Ground-state bootstrap of a triangle of quartic oscillators

On the whole of ℝ³, with ħ = 1, H = ½(p_x² + p_y² + p_z²) + V and
  V = (x⁴ + y⁴ + z⁴) + 0.25(x² − z²)² + 0.5[(x − y)⁴ + (y − z)⁴].
Bound the ground energy E₀ on both sides.

Bounds, including derived ones, are rounded outwards (lower ones down, upper ones up). Widths, growth factors and percentages come from the printed numbers, and keep two significant digits.

Expanded, V = 1.75x⁴ − 2x³y + 3x²y² − 0.5x²z² − 2xy³ + 2y⁴ − 2y³z + 3y²z² − 2yz³ + 1.75z⁴. The ground state is invariant under (x, y, z) → (−x, −y, −z) and (x, z) → (z, x). The partial derivatives of V are
  V_x = 7x³ − 6x²y + 6xy² − xz² − 2y³
  V_y = −2x³ + 6x²y − 6xy² + 8y³ − 6y²z + 6yz² − 2z³
  V_z = −x²z − 2y³ + 6y²z − 6yz² + 7z³
Stationarity, ⟨[H, O]⟩ = 0, gives
  O = xp_x: ⟨p_x²⟩ = 7⟨x⁴⟩ − 6⟨x³y⟩ + 6⟨x²y²⟩ − ⟨x²z²⟩ − 2⟨xy³⟩
  O = yp_y: ⟨p_y²⟩ = −2⟨x³y⟩ + 6⟨x²y²⟩ − 6⟨xy³⟩ + 8⟨y⁴⟩ − 6⟨y³z⟩ + 6⟨y²z²⟩ − 2⟨yz³⟩
  O = xp_y − yp_x: −2⟨x⁴⟩ − ⟨x³y⟩ + 2⟨xy³⟩ − 6⟨xy²z⟩ + 7⟨xyz²⟩ − 2⟨xz³⟩ + 2⟨y⁴⟩ = 0
  O = yp_z − zp_y: 2⟨x³z⟩ − 7⟨x²yz⟩ + 6⟨xy²z⟩ − 2⟨y⁴⟩ − 2⟨y³z⟩ + ⟨yz³⟩ + 2⟨z⁴⟩ = 0
So E₀ = ⟨ε⟩, with ε = 5.25x⁴ − 6x³y + 9x²y² − 1.5x²z² − 6xy³ + 6y⁴ − 6y³z + 9y²z² − 6yz³ + 5.25z⁴.

Every state has ⟨O†O⟩ ≥ 0, and the ground state also has ⟨O†[H, O]⟩ ≥ 0, as O cannot lower its energy. For O = ∂_x + W, with a polynomial W, these are ⟨P⟩ ≥ 0 and ⟨N⟩ ≥ 0, where
  P = xV_x + W² − W_x, N = ½V_xx − 2WV_x + 0.5|∇W|², and likewise in the other variables.

From below:
  O = ∂_x + 1.6x − 0.3y: P₁ = 7x⁴ − 6x³y + 6x²y² − x²z² − 2xy³ + 2.56x² − 0.96xy + 0.09y² − 1.6
  O = ∂_y − 0.3x + 2.1y − 0.3z: P₂ = −2x³y + 6x²y² − 6xy³ + 8y⁴ − 6y³z + 6y²z² − 2yz³ + 0.09x² − 1.26xy + 0.18xz + 4.41y² − 1.26yz + 0.09z² − 2.1
  O = ∂_z − 0.3y + 1.6z: P₃ = −x²z² − 2y³z + 6y²z² − 6yz³ + 7z⁴ + 0.09y² − 0.96yz + 2.56z² − 1.6
  ε − 0.5P₁ − 0.5P₂ − 0.5P₃ = 1.75x⁴ − 2x³y + 3x²y² − 0.5x²z² − 2xy³ + 2y⁴ − 2y³z + 3y²z² − 2yz³ + 1.75z⁴ − 1.325x² + 1.11xy − 0.09xz − 2.295y² + 1.11yz − 1.325z² + 2.65
This equals 1.9 + vᵀGv, where the positive pivots of G's Gaussian elimination show that it is a sum of squares:
  v = (z², yz, y², xz, xy, x², 1), G = [1.75, −1, 0.96, 0, 0.05, −0.39, −0.6625; −1, 1.08, −1, −0.05, −0.02, 0.05, 0.555; 0.96, −1, 2, 0.02, −1, 0.96, −1.1475; 0, −0.05, 0.02, 0.28, −0.05, 0, −0.045; 0.05, −0.02, −1, −0.05, 1.08, −1, 0.555; −0.39, 0.05, 0.96, 0, −1, 1.75, −0.6625; −0.6625, 0.555, −1.1475, −0.045, 0.555, −0.6625, 0.75], pivots ≈ 1.8, 0.51, 1.1, 0.27, 0.090, 0.63, 0.010
Hence E₀ ≥ 1.9.

From above:
  O = ∂_x + 3.2x − 0.1y: N₄ = −44.8x⁴ + 39.8x³y − 39.6x²y² + 6.4x²z² + 14xy³ − 0.2xyz² − 0.4y⁴ + 10.5x² − 6xy + 3y² − 0.5z² + 5.125
  O = ∂_y − 0.1x + 3.3y − 0.1z: N₅ = −0.4x⁴ + 14.4x³y − 0.4x³z − 40.8x²y² + 1.2x²yz + 41.2xy³ − 2.4xy²z + 1.2xyz² − 0.4xz³ − 52.8y⁴ + 41.2y³z − 40.8y²z² + 14.4yz³ − 0.4z⁴ + 3x² − 6xy + 12y² − 6yz + 3z² + 5.455
  O = ∂_z − 0.1y + 3.2z: N₆ = −0.2x²yz + 6.4x²z² − 0.4y⁴ + 14y³z − 39.6y²z² + 39.8yz³ − 44.8z⁴ − 0.5x² + 3y² − 6yz + 10.5z² + 5.125
  −ε − 0.16N₄ − 0.14N₅ − 0.16N₆ = 1.974x⁴ − 2.384x³y + 0.056x³z + 3.048x²y² − 0.136x²yz − 0.548x²z² − 2.008xy³ + 0.336xy²z − 0.136xyz² + 0.056xz³ + 1.52y⁴ − 2.008y³z + 3.048y²z² − 2.384yz³ + 1.974z⁴ − 2.02x² + 1.8xy − 2.64y² + 1.8yz − 2.02z² − 2.4037
This equals −3.74 + vᵀGv:
  v = (z², yz, y², xz, xy, x², 1), G = [1.974, −1.192, 0.96, 0.028, −0.13, −0.33, −1.01; −1.192, 1.128, −1.004, 0.062, 0.27, −0.13, 0.9; 0.96, −1.004, 1.52, −0.102, −1.004, 0.96, −1.32; 0.028, 0.062, −0.102, 0.112, 0.062, 0.028, 0; −0.13, 0.27, −1.004, 0.062, 1.128, −1.192, 0.9; −0.33, −0.13, 0.96, 0.028, −1.192, 1.974, −1.01; −1.01, 0.9, −1.32, 0, 0.9, −1.01, 1.3363], pivots ≈ 2.0, 0.41, 0.61, 0.095, 0.13, 0.39, 0.042
Hence E₀ ≤ 3.74.

Give weight 1 to x, y and z and weight 2 to each momentum. Both conditions, for all O up to a total weight, and stationarity, for products of two such O, form a semidefinite program in the moments. Its least and greatest ⟨H⟩ bound E₀, and its duals are checked exactly. The width between the bounds is relative to the zero-point energy, E₀ − min V ≈ 2.61.

constraints | free moments | lower | upper | width | seconds
⟨V⟩ with position moments only | 13 | 0 | none | — | 0.03
weight 2, without ⟨O†[H, O]⟩ ≥ 0 | 12 | 1.99 | none | — | 0.03
weight 2 (13 operators) | 12 | 1.99 | 3.55 | 0.60 | 0.04
weight 3 (32 operators) | 32 | 2.6032 | 2.680 | 0.029 | 0.1
weight 4 (71 operators) | 65 | 2.608669 | 2.60967 | 3.8×10⁻⁴ | 0.8
weight 5 (140 operators) | 129 | 2.60870108 | 2.6087027 | 6.2×10⁻⁷ | 8
weight 6 (259 operators) | 225 | 2.60870122 | 2.60870124 | 7.7×10⁻⁹ | 65

Trial states give E₀ ≤ 2.72 (Hartree product) and E₀ ≤ 2.60870123 (24 oscillator states a variable). The bootstrap's upper bound passes the first at weight 3.

With constraints left out at weight 4, each bound's distance from the opposite end of the best interval, [2.60870122, 2.60870123], grows by the factor in brackets:

restriction | lower | upper
no product of two momenta | 2.60843 (×8.4) | 2.6099 (×1.2)
⟨O†[H, O]⟩ ≥ 0 only to weight 3, stationarity kept | 2.6032 (×170) | 2.680 (×74)
⟨O†O⟩ only to weight 3 | 2.6046 (×130) | 2.628 (×20)
no O of weight 4 acts on x or z | 2.6043 (×140) | 2.666 (×59)
no O of weight 4 acts on y | 2.6069 (×56) | 2.638 (×30)

The same constraints bound other means. The further columns are uncertified.

mean of | certified at weight 4 | a loose optimum at weight 2, without ⟨O†[H, O]⟩ ≥ 0 | Hartree product state
x² | [0.23769, 0.23820] | 0.3161 | 0.22
y² | [0.21809, 0.21847] | 0.26 | 0.19
xy | [0.04382, 0.04409] | 0.049 | 0 within 10⁻⁴
xz | [0.01378, 0.01405] | 0.019 | 0 within 10⁻⁴
x⁴ | [0.15526, 0.15543] | 0.1110 | 0.13
p_x² | [1.11332, 1.11399] | 0.82 | 1.15

The loose optimum has ⟨x⁴⟩/⟨x²⟩² = 1.11, while the true ratio is in [2.736, 2.752]. The variance of y is at least 0.218, so the dipole sum rule makes its polarizability at least 4 × 0.218² ≥ 0.190. A Gaussian with variances 0.21, 0.19 and 0.21 gives E₀ ≤ 2.746, above the best upper bound by 5.3% of the zero-point energy.